Three protons and five neutrons in the 0g9/2 shell with a Gaussian force: bounds on the lowest I = 8, T = 1 level

Three protons and five neutrons occupy one j = 9/2 orbit, a finite basis of 20 states, as in the simplest model of ⁸⁸Tc on a ⁸⁰Zr core. In MeV,
H = −2 n₀ − 1.53 n₁ − 1.62 n₂ − 1.55 n₃ − 1.08 n₄ − 1.57 n₅ − 0.67 n₆ − 1.79 n₇ − 0.34 n₈ − 3.09 n₉,
where n_J counts the pairs of angular momentum J = 0, …, 9 (isospin 1 for even J, 0 for odd). The pair energies come, scaled and rounded, from an attraction ∝ exp(−r²/μ²) that acts only in even partial waves, with μ = 2 in units of the oscillator length. Bound E, the lowest of the 100 levels with total spin I = 8 and isospin T = 1.

Bounds are rounded outwards (lower ones down, upper ones up), and the certificate's collected terms down. Gaps and percentages come from the printed numbers.

⟨H⟩ depends only on the mean n_J ≥ 0, so minimizing it under any conditions that every state obeys bounds E from below. There are 8·7/2 = 28 pairs, so E ≥ 28·(−3.09) = −86.52. Written as a sum over pairs, T² fixes Y = n₀ + n₂ + n₄ + n₆ + n₈ at T(T + 1)/2 + 3·8·6/8 = 19. Likewise I² fixes X = 2 n₁ + 6 n₂ + 12 n₃ + 20 n₄ + 30 n₅ + 42 n₆ + 56 n₇ + 72 n₈ + 90 n₉ at I(I + 1) + 8·6·j(j + 1) = 72 + 1188 = 1260. These sum rules give −55.44, at n₀ = 51/4, n₈ = 25/4 and n₉ = 9.

The square of the rank-k multipole operator (k = 2, …, 9) can't be negative. Recoupled into pairs, it is G_k = 8 + 2 Σ R_k(J) n_J ≥ 0, with R_k(J) = −10(−1)^J{9/2 9/2 J; 9/2 9/2 k} (a 6j symbol). The isovector one (k ≥ 1) is G′_k = 24 + 2 (Σ_(J even) − 3 Σ_(J odd)) R_k(J) n_J ≥ 0. The SO(5) quasi-spin Casimir gives n₀ = [(8 − v)(18 − v)/4 + t(t + 1) − 2]/10 at seniority v and reduced isospin t. State counting allows (v, t) = (2, 1), (4, 2), (4, 1), (6, 2) and (6, 1), with n₀ = 12/5, 9/5, 7/5, 1 and 3/5, and two more, down to 0, so n₀ ≤ 12/5.

Of these 18 inequalities the minimum violates ten. Each step imposes the violated one that raises the bound most. Only the closest runners-up are named, and bounds come from the unrounded minima.
1. G′₁ = 24 − (198 n₀ − 570 n₁ + 174 n₂ − 450 n₃ + 118 n₄ − 234 n₅ + 30 n₆ + 78 n₇ − 90 n₈ + 486 n₉)/99 is −40 there. Imposing G′₁ ≥ 0 gives E ≥ −45.35, at n₀ = 149/16, n₁ = 45/16, n₈ = 155/16 and n₉ = 99/16. In its place, G₉ (which was −18) would give −48.91, G′₃ (which was −23) would give −51.17 and G₃ (which was −18) would give −52.11.
2. G₃ = 8 − (6006 n₀ + 4550 n₁ + 2093 n₂ − 555 n₃ − 2429 n₄ − 2709 n₅ − 1120 n₆ + 1568 n₇ + 2940 n₈ − 1764 n₉)/3003 is −20.7 there. Imposing G₃ ≥ 0 gives E ≥ −41.92, at n₀ ≈ 4.71, n₃ = 165/52, n₄ ≈ 6.38, n₈ ≈ 7.92 and n₉ = 303/52. In its place, G₉ (which was −6.0) would give −43.38, n₀ ≤ 12/5 would give −43.52 and G₅ (which was −17) would give −43.68.
3. Imposing n₀ ≤ 12/5 gives E ≥ −41.84, at n₀ = 12/5, n₂ ≈ 4.061, n₃ = 165/52, n₄ ≈ 4.417, n₈ ≈ 8.122 and n₉ = 303/52. In its place, G₉ (which was −1.2) would give −41.84.
4. G₉ = 8 − (92378 n₀ − 75582 n₁ + 50388 n₂ − 27132 n₃ + 11628 n₄ − 3876 n₅ + 969 n₆ − 171 n₇ + 19 n₈ − n₉)/46189 is −0.481 there. Imposing G₉ ≥ 0 gives E ≥ −41.81, at n₀ = 12/5, n₁ ≈ 0.298, n₂ ≈ 3.81, n₃ ≈ 2.84, n₄ ≈ 4.73, n₈ ≈ 8.06 and n₉ ≈ 5.87. In its place, G′₃ (which was −0.037) would give −41.84.
Now all 18 hold. For a certificate, subtract the conditions with rounded multipliers, collect terms, and give all 28 pairs the lowest coefficient:
H ≥ H − 0.241 G′₁ − 0.1462 G₃ − 0.01661 (12/5 − n₀) − 0.06521 G₉ − 1.743 (Y − 19) − 0.009204 (X − 1260)
≥ 37.1988 − 2.8216 n₀ − 2.8212 n₁ − 2.8217 n₂ − 2.8213 n₃ − 2.8217 n₄ − 2.5532 n₅ − 2.7797 n₆ − 2.0395 n₇ − 2.8217 n₈ − 2.8212 n₉
≥ 37.1988 − 28·2.8217 ≥ −41.81.
Leaving out one group at a time, the linear program falls to −48.62 without the G′_k, to −43.35 without the odd-rank G_k and to −41.82 without seniority, and can spare the even-rank G_k.

Trial states in this sector bound E from above. One of greatest G₂, with n_J ≈ 1.10, 0.89, 3.73, 1.33, 4.11, 1.03, 3.20, 1.13, 6.85, 4.62, gives E ≤ −38.50. The best I = 8, T = 1 vector in 899 determinants (40 ms), with n_J ≈ 1.15, 0.84, 3.75, 1.32, 3.96, 1.05, 3.41, 1.16, 6.73, 4.63, gives E ≤ −38.59. The best vector's excess of 3.22 MeV over −41.81 comes from the certificate's terms (multiplier times value in the unrounded state), led by 0.241·5.15 for G′₁ (39%), 0.7822·1.16 for n₇ (28%), 0.1462·2.99 for G₃ (14%), 0.2685·1.05 for n₅ (9%) and 0.06521·2.78 for G₉ (6%).

For O of the form a†a†a† (T1) or a†a†a (T2), the three-body terms of O†O + OO† ≥ 0 cancel, which leaves 49 matrix conditions on the n_J, of size ≤ 10. Step 4 violates 26, above all T2 at rank 3/2 and isospin 1/2. That one implies −2 n₀ + 6 n₁ − 6 n₂ + n₃ + 16 n₄ + 37 n₅ + 78 n₆ + 14 n₇ − 57 n₈ + 35 n₉ ≥ 0, where step 4 has −201, and this cut alone gives −41.71. With all 49, a minimum (uncertified) has n_J ≈ 1.30, 0.71, 4.56, 1.60, 3.57, 0.73, 2.48, 0.96, 7.10, 5.00.
conditions | E ≥ | gap | time
sum rules | −55.44 | 355% | <1 ms
linear program | −41.81 | 68% | 2 ms
+ T1 | −41.28 | 57% | 30 ms
+ T2 | −39.78 | 25% | 60 ms
Gaps to the upper bound are shares of the 4.75 MeV of binding below −33.84, the mean energy of all T = 1 states. So −39.78 ≤ E ≤ −38.59 MeV, with the lower bound from the T2 row, whose own certificate isn't printed.

Nearby spins have these numbers of levels, two lower bounds and upper bound.
I | levels | linear program | + T1, T2 | E ≤
4 | 86 | −42.29 | −40.32 | −38.66
5 | 103 | −42.19 | −40.22 | −38.50
6 | 102 | −42.08 | −40.09 | −38.99
7 | 109 | −41.95 | −39.95 | −38.81
8 | 100 | −41.81 | −39.78 | −38.59
9 | 99 | −41.64 | −39.58 | −38.30
10 | 85 | −41.44 | −39.34 | −37.98
11 | 79 | −41.19 | −39.08 | −37.77
The lowest T = 1 level lies at or below −38.99. Run on all 24 possible spins, listed or not, the linear program leaves I ≤ 17 for it, the least bound among the rest being −38.82 at I = 18. Adding T1 and T2 leaves I ≤ 11, the least bound among the rest being −38.82 at I = 18, where only the linear program was run.